Completing the square for a linear potential in three dimensions

(a) A particle in three dimensions has H = −∇² + V with V = r/2 (ħ²/2m = 1). E₀ is its lowest energy. Bound E₀ from below by factorizing H, and from above by a trial state.
(b) E₀ is its lowest energy with angular momentum ℓ = 1. The rest is as in (a).
(c) E₀ is its lowest energy with angular momentum ℓ = 3. The rest is as in (a).

Bounds are rounded outwards (lower ones down, upper ones up). Gaps, and the percentages by which bounds miss, come from the rounded numbers as printed.

(a) The ground state has no node, so work among radial states. Here ∇²ψ = ψ″ + 2ψ′/r, with weight r².

For real W(r), integrating ‖ψ′ + Wψ‖² by parts gives H = A†A + U, with A = d/dr + W and U = V + div W − W², where div W = W′ + 2W/r (it is enough to treat ψ that vanish near r = 0). As A†A ≥ 0, E₀ ≥ inf U, and a number lies under U if the difference can be written with no negative term.

With W = a, U = r/2 − a² + 2a/r, and inf U is largest near a = 0.630. For W = 1/2,
  div W = 1/r and W² = 1/4
  U = r/2 − 1/4 + 1/r
  r(U − 79/68) = r²/2 − 24r/17 + 1 = (1/2)(r − 24/17)² + 1/289 ≥ 0
so E₀ ≥ 79/68 > 1.161.

Upper bound. The mean energy of any trial state is at least E₀. The state ψ = e^(−a²r²/2) has ⟨rⁿ⁺²⟩/⟨rⁿ⟩ = (n + 3)/(2a²) and ⟨r⟩ = 2/(√π·a), and kinetic energy 3a²/2. So ⟨H⟩ = 3a²/2 + 1/(√π·a), which has a minimum near a = 0.573, and a = 7/12 gives E₀ ≤ 49/96 + 12/(7√π) < 1.478.

So 1.161 ≤ E₀ ≤ 1.478, a gap of 22% of the zero-point energy. Numerically (uncertified) E₀ ≈ 1.4729. On the same scale the lower bound misses it by 21%, and the upper by 0.35%. In the numerical state, ⟨A†A⟩ makes up 25% of E₀ − 79/68 and ⟨U − 79/68⟩ the other 75%.

(b) Writing ψ = rYf(r), with Y a spherical harmonic, makes f a radial function in 5 dimensions, with ∇²f = f″ + 4f′/r and weight r⁴.

For real W(r), integrating ‖f′ + Wf‖² by parts gives H = A†A + U, with A = d/dr + W and U = V + div W − W², where div W = W′ + 4W/r (it is enough to treat f that vanish near r = 0).

With W = a, U = r/2 − a² + 4a/r, and inf U is largest near a = 0.793. For W = 2/3,
  div W = 8/(3r) and W² = 4/9
  U = r/2 − 4/9 + 8/(3r)
  r(U − 167/90) = r²/2 − 23r/10 + 8/3 = (1/2)(r − 23/10)² + 13/600 ≥ 0
so E₀ ≥ 167/90 > 1.855.

Upper bound. The state f = e^(−a²r²/2) has ⟨rⁿ⁺²⟩/⟨rⁿ⟩ = (n + 5)/(2a²) and ⟨r⟩ = 8/(3√π·a), and kinetic energy 5a²/2. So ⟨H⟩ = 5a²/2 + 4/(3√π·a), which has a minimum near a = 0.532, and a = 11/20 gives E₀ ≤ 121/160 + 80/(33√π) < 2.124.

So 1.855 ≤ E₀ ≤ 2.124, a gap of 13% of the height above the bottom of the well. Numerically (uncertified) E₀ ≈ 2.1175. On the same scale the lower bound misses it by 12%, and the upper by 0.31%. In the numerical state, ⟨A†A⟩ makes up 25% of E₀ − 167/90 and ⟨U − 167/90⟩ the other 75%.

(c) Writing ψ = r³Yf(r), with Y a spherical harmonic, makes f a radial function in 9 dimensions, with ∇²f = f″ + 8f′/r and weight r⁸.

For real W(r), integrating ‖f′ + Wf‖² by parts gives H = A†A + U, with A = d/dr + W and U = V + div W − W², where div W = W′ + 8W/r (it is enough to treat f that vanish near r = 0).

With W = a, U = r/2 − a² + 8a/r, and inf U is largest near a = 1.00. For W = 1,
  div W = 8/r and W² = 1
  U = r/2 − 1 + 8/r
  r(U − 3) = r²/2 − 4r + 8 = (1/2)(r − 4)² ≥ 0
so E₀ ≥ 3.

Upper bound. The state f = e^(−a²r²/2) has ⟨rⁿ⁺²⟩/⟨rⁿ⟩ = (n + 9)/(2a²) and ⟨r⟩ = 128/(35√π·a), and kinetic energy 9a²/2. So ⟨H⟩ = 9a²/2 + 64/(35√π·a), which has a minimum near a = 0.486, and a = 12/25 gives E₀ ≤ 648/625 + 80/(21√π) < 3.1861.

So 3.0000 ≤ E₀ ≤ 3.1861, a gap of 5.8% of the height above the bottom of the well. Numerically (uncertified) E₀ ≈ 3.18188. On the same scale the lower bound misses it by 5.7%, and the upper by 0.13%. In the numerical state, ⟨A†A⟩ makes up 20% of E₀ − 3 and ⟨U − 3⟩ the other 80%.